Lattice gas on the kagome bilayer, with V₁, V₁′, V₂ and V₃

The infinite kagome bilayer consists of the integer points (x, y, z) with z = 0 or 1, and x and y not both even, with metric R² = x² + xy + y² + z². Each site has an occupation n = 0 or 1, and H = Σ V nᵢnⱼ, counting each pair once, with couplings labelled by symmetry class.

class | R² | example | pairs per site
1 | 1 | (1,0,0) to (0,1,0), Δz = 0 | 2
1′ | 1 | (1,0,0) to (1,0,1), Δz = ±1 | 1/2
2 | 2 | (0,1,0) to (1,0,1) | 2
3 | 3 | (−1,0,0) to (0,1,0) | 2

Bound the least energy per site E₀ at each density θ from 0 to 1/2, for (V₁, V₁′, V₂, V₃) = (6, 2, 6, −3), (3, 1, 1, 2) and (3, 3, 1, 1).

With spatial averages θ = ⟨n⟩ and P = ⟨nᵢnⱼ⟩, the energy per site is E = 2V₁P₁ + (1/2)V₁′P₁′ + 2V₂P₂ + 2V₃P₃. An inequality that holds in every state of a small cluster can be averaged over all the cluster's symmetry images. That makes it a linear constraint on these moments in any configuration, periodic or not. Below, a, b, c, … are the values on a cluster's sites, in order, and brackets give the classes of their pairs. Coexisting domains of two structures attain the chord between their points (θ, E). Kanamori's method proves a chord to be E₀ by writing E minus the chord as a sum of nonnegative terms.

For (6, 2, 6, −3), E = 12P₁ + P₁′ + 12P₂ − 6P₃. A search of periodic cells suggests these structures, with moments (θ, P₁, P₁′, P₂, P₃):
I: the empty lattice; (0, 0, 0, 0, 0); E = 0
II: particles only where 2x − 2y + z ≡ 0 mod 6 (18-site cell); (1/6, 0, 0, 0, 1/6); E = −1
III: particles only where x − y ≡ 0 mod 3 (18-site cell); (1/3, 0, 1/3, 0, 1/3); E = −5/3
IV: particles only where 2x − 2y + z ≡ 0, 1, 2 mod 6 (18-site cell); (1/2, 1/6, 1/3, 1/6, 1/2); E = 4/3

On the pair a (−1,0,0), b (0,1,0) [in class 3], L₁ = ⟨a(1−b)⟩ = θ − P₃ ≥ 0.
Chord I–II is exact, as E + 6θ = 6L₁ + 12P₁ + P₁′ + 12P₂ ≥ 0.
On the 6-site cluster a (1,0,0), b (0,1,0), c (1,1,0), d (1,0,1), e (0,1,1), f (1,1,1) [ab, ac, bc, de, df, ef in class 1; ad, be, cf in 1′; ae, af, bd, bf, cd, ce in 2], the integer N = a+b+c+d+e+f has ⟨N⟩ = 6θ and ⟨N²⟩ = 6θ + 12P₁ + 6P₁′ + 12P₂, so (N−1)(N−2) ≥ 0 gives L₂ = 1 − 6θ + 6P₁ + 3P₁′ + 6P₂ ≥ 0.
Chord II–III is exact, as E − (−4θ − 1/3) = 6L₁ + (1/3)L₂ + 10P₁ + 10P₂ ≥ 0.
On (1,0,0), (0,1,0), (1,1,1) [ab in 1; ac, bc in 2], (a+b+c−1)(a+b+c−2) ≥ 0 gives L₃ = 1 − 3θ + P₁ + 2P₂ ≥ 0.
On (1,0,0), (0,1,0), (1,1,0) [all pairs in class 1], (a+b+c−1)(a+b+c−2) ≥ 0 gives L₄ = 1 − 3θ + 3P₁ ≥ 0.
On the sites of L₂, N = a+b+c+d+e+f has ⟨N⟩ = 6θ and ⟨N²⟩ = 6θ + 12P₁ + 6P₁′ + 12P₂, so (N−2)(N−3) ≥ 0 gives L₅ = 1 − 4θ + 2P₁ + P₁′ + 2P₂ ≥ 0.
Chord III–IV is exact, as E − (18θ − 23/3) = 6L₁ + 5L₃ + (5/3)L₄ + L₅ ≥ 0.

So at chemical potential μ the ground state has θ = 1/6 for −6 < μ < −4 and θ = 1/3 for −4 < μ < 18. A linear program at fixed θ also bounds E₀, starting from the range that the one-site moment leaves each term alone (Fréchet's inequalities). The table gives its bound at the θ of II, III and IV as larger clusters are admitted, and the worst gap there, relative to the 34/9 by which III beats a random arrangement with the same θ, which has E = 19/9.

θ | 1/6 | 1/3 | 1/2 | gap
each term alone (Fréchet) | −1 | −2 | −3 | 115%
plus L on ≤ 3 sites | −1 | −2 | 1 | 8.8%
plus L on ≤ 6 sites | −1 | −5/3 | 4/3 | 0

For (3, 1, 1, 2), E = 6P₁ + (1/2)P₁′ + 2P₂ + 4P₃. The candidates are:
I: θ = 0, E = 0
V: particles only where 2y + z ≡ 0 mod 4 (6-site cell); (1/6, 0, 0, 0, 0); E = 0
VI: particles only where y ≡ 0 mod 2 (6-site cell); (1/3, 0, 1/3, 0, 0); E = 1/6
VII: particles only at (0,1,0), (1,0,1), (0,1,1), with periods (2,0,0), (0,2,0) (6-site cell); (1/2, 1/6, 1/3, 1/6, 1/6); E = 13/6

Chord I–V is exact, as E = 6P₁ + (1/2)P₁′ + 2P₂ + 4P₃ ≥ 0.
Chord V–VI is exact, as E − (θ − 1/6) = (1/6)L₂ + 5P₁ + P₂ + 4P₃ ≥ 0.
On (1,−1,0), (−1,0,0), (0,1,0) [all pairs in class 3], (a+b+c−1)(a+b+c−2) ≥ 0 gives L₆ = 1 − 3θ + 3P₃ ≥ 0.
Chord VI–VII is exact, as E − (12θ − 23/6) = (1/2)L₃ + (3/2)L₄ + (1/2)L₅ + (4/3)L₆ ≥ 0.
So θ = 1/6 for 0 < μ < 1 and θ = 1/3 for 1 < μ < 12.

For (3, 3, 1, 1), E = 6P₁ + (3/2)P₁′ + 2P₂ + 2P₃. The candidates are:
I: θ = 0, E = 0
V: θ = 1/6, E = 0
VIII: particles only at (1,0,0), (1,1,1), with periods (2,0,0), (0,2,0) (6-site cell); (1/3, 0, 0, 1/6, 0); E = 1/3
IX: particles only where x + y + z ≡ 0 mod 2 (6-site cell); (1/2, 1/6, 0, 1/3, 1/6); E = 2

Chord I–V is exact, as E = 6P₁ + (3/2)P₁′ + 2P₂ + 2P₃ ≥ 0.
Chord V–VIII is exact, as E − (2θ − 1/3) = (1/3)L₂ + 4P₁ + (1/2)P₁′ + 2P₃ ≥ 0.
Chord VIII–IX is exact, as E − (10θ − 3) = (4/3)L₄ + L₅ + (2/3)L₆ + (1/2)P₁′ ≥ 0.
So θ = 1/6 for 0 < μ < 2 and θ = 1/3 for 2 < μ < 10.

The searches whose results were kept took under 0.01 s, with candidate clusters and inequalities already listed.